Bounds on the magnetization of the depleted Kondo model on the two-leg ladder with flux π at n = 1

Spin-½ electrons move on an infinite one-dimensional lattice with sites A, B, C and D in each cell. Each site i of kind B or C also has a localized spin ½, labelled i′. Each cell's bonds, with the far end's cell offset in brackets, are of two types:
  α: A–C, C–A(1), with t = 1; B–D, D–B(1), with t = −1
  β (rungs): A–B, C–D, with t = 1
Each site has three bonds.

  H = −Σ_bonds t T_ij + Σ_sites J_K S_i·S_i′,

with T_ij = Σ_σ (c†_iσ c_jσ + h.c.) and S_i the spin at i. Here J_K = 0 on A and D; J_K = 3 on B and C. There is n = 1 electron per site. Let m be twice the total Sᶻ per site, and e(m) the lowest energy per site at that m. How large can m be in a ground state, with and without a field term −b m?

Bounds are rounded outwards (lower ones down, upper ones up), and the lines' intercepts down. Percentages come from the printed numbers, and the percentage of saturation is rounded up.

Lower bounds come from Anderson's argument. In a symmetry-averaged state equivalent terms have equal means, so one cell of H − 2bSᶻ has the same mean as any cluster operator h with the same total coefficient for each type of term. That mean is at least the lowest level of h over all particle numbers. The equivalent sites are A ~ D and B ~ C. Symmetries may change signs of c, so within a type a hopping on a bond of opposite t counts with a minus sign. The coefficients are optimized on the sites A0 B0 C0, and then on A0 B0 C0 D0 A1, there with T_ij and S_i·S_j allowed on further pairs, in 1 s a point. Sites are named by position, so B1 is site B of cell 1. Upper bounds are from matrix-product states of bond dimension up to 56. The gap between the two is given relative to the energy 0.763 that the lowest trial state gains over uncorrelated sites, filled at random so as to minimize just the on-site terms. These have energy −1.125.

At m = 1/4, with sites numbered from 1 as listed, the coefficients on three sites, at b = 0.16, round to
  h = −4 T_13 − 2 T_12 + 0.89 S_2·S_2′ + 5.11 S_3·S_3′ − 0.64 Sᶻ_1 − 0.44 Sᶻ_2 − 0.2 Sᶻ_3 + 0.2 Sᶻ_2′ − 0.84 Sᶻ_3′.
With 0, 1, 2, … electrons the lowest levels are about −0.52, −6.65, −10.06, −10.637, −10.06, −6.65, −0.52. The proved minimum gives e ≥ [−10.6371 + 0.16]/4 ≥ −2.620.

At m = 5/4, the coefficients on three sites, at b = 3.44, round to
  h = −4 T_13 − 2 T_12 + 1.44 S_2·S_2′ + 4.56 S_3·S_3′ − 13.76 Sᶻ_1 − 4.21 Sᶻ_2 − 9.55 Sᶻ_3 − 3.31 Sᶻ_2′ − 10.45 Sᶻ_3′.
The levels are about −6.88, −16.80, −19.09, −19.148, −19.09, −16.80, −6.88. The proved minimum gives e ≥ [−19.1477 + 3.44 × 5]/4 ≥ −0.487. A separate certificate, not shown, has less rounded coefficients, and its own minimum over all particle numbers gives −0.486.

The table's other lower bounds, including all those on 5 sites, come from separate certificates that are not shown. Unless stated otherwise, what follows uses the better lower bound in each row. Full polarization is m = 3/2. Each certificate holds at every m, as a line of slope b below e(m).
m | lower bound, 3 sites | lower bound, 5 sites | upper bound | gap | the better bound's line
0 | −2.627 | −1.922 | −1.886 | 4.7% | −1.922
1/4 | −2.620 | −1.922 | −1.884 | 5.0% | −1.922
1/2 | −2.411 | −1.922 | −1.888 | 4.5% | −1.922
3/4 | −2.036 | −1.668 | −1.407 | 34% | −3.701 + 2.71m
1 | −1.347 | −0.989 | −0.882 | 14% | −3.709 + 2.72m
5/4 | −0.486 | −0.308 | −0.280 | 3.7% | −3.717 + 2.727m
The fully polarized state is a single product state, with e(3/2) = 0.375 exactly.

Without a field, no line may lie above a trial energy at the ground state's m. Here the state with m = 1/2 reaches −1.888, so m ≤ (−1.888 + 3.701)/2.71 ≤ 0.67. That is 45% of saturation at most. By convexity and spin reversal e(0) is the minimum, so full polarization costs at least 0.375 + 1.888 = 2.263 and at most 0.375 + 1.922 = 2.297 per site. To beat the state with m = 5/4, saturation needs b ≥ (0.375 + 0.280)/0.25 ≥ 2.620.

In a field, m minimizes e − bm. A line a + sm and a trial value Φ of e − bm then require a + (s − b)m ≤ Φ.
  At b = 0.5 the state with m = 1/2 reaches −2.138, so m ≥ (−2.138 + 1.922)/(0 − 0.5) ≥ 0.43 and m ≤ (−2.138 + 3.701)/(2.71 − 0.5) ≤ 0.71.
  At b = 1.1 the state with m = 1/2 reaches −2.438, so m ≥ (−2.438 + 1.922)/(0 − 1.1) ≥ 0.46 and m ≤ (−2.438 + 3.701)/(2.71 − 1.1) ≤ 0.79.
  At b = 1.6 the state with m = 1/2 reaches −2.688, so m ≥ (−2.688 + 1.922)/(0 − 1.6) ≥ 0.47 and m ≤ (−2.688 + 3.709)/(2.72 − 1.6) ≤ 0.92.
  At b = 2.2 the state with m = 1 reaches −3.082, so m ≥ (−3.082 + 1.922)/(0 − 2.2) ≥ 0.52 and m ≤ (−3.082 + 3.717)/(2.727 − 2.2) ≤ 1.21.

Convexity also brackets the field that holds a given m between chords (lower limits under 0.01 are left out):
  m = 1/4: b ≤ (−1.888 + 1.922)/0.25 ≤ 0.14
  m = 1/2: b ≤ (−1.407 + 1.922)/0.25 ≤ 2.06
  m = 3/4: b ≥ (−1.668 + 1.888)/0.25 ≥ 0.88 and b ≤ (0.375 + 1.668)/0.75 ≤ 2.73
  m = 1: b ≥ (−0.989 + 1.888)/0.5 ≥ 1.79 and b ≤ (0.375 + 0.989)/0.5 ≤ 2.73
  m = 5/4: b ≥ (−0.308 + 0.882)/0.25 ≥ 2.29 and b ≤ (0.375 + 0.308)/0.25 ≤ 2.74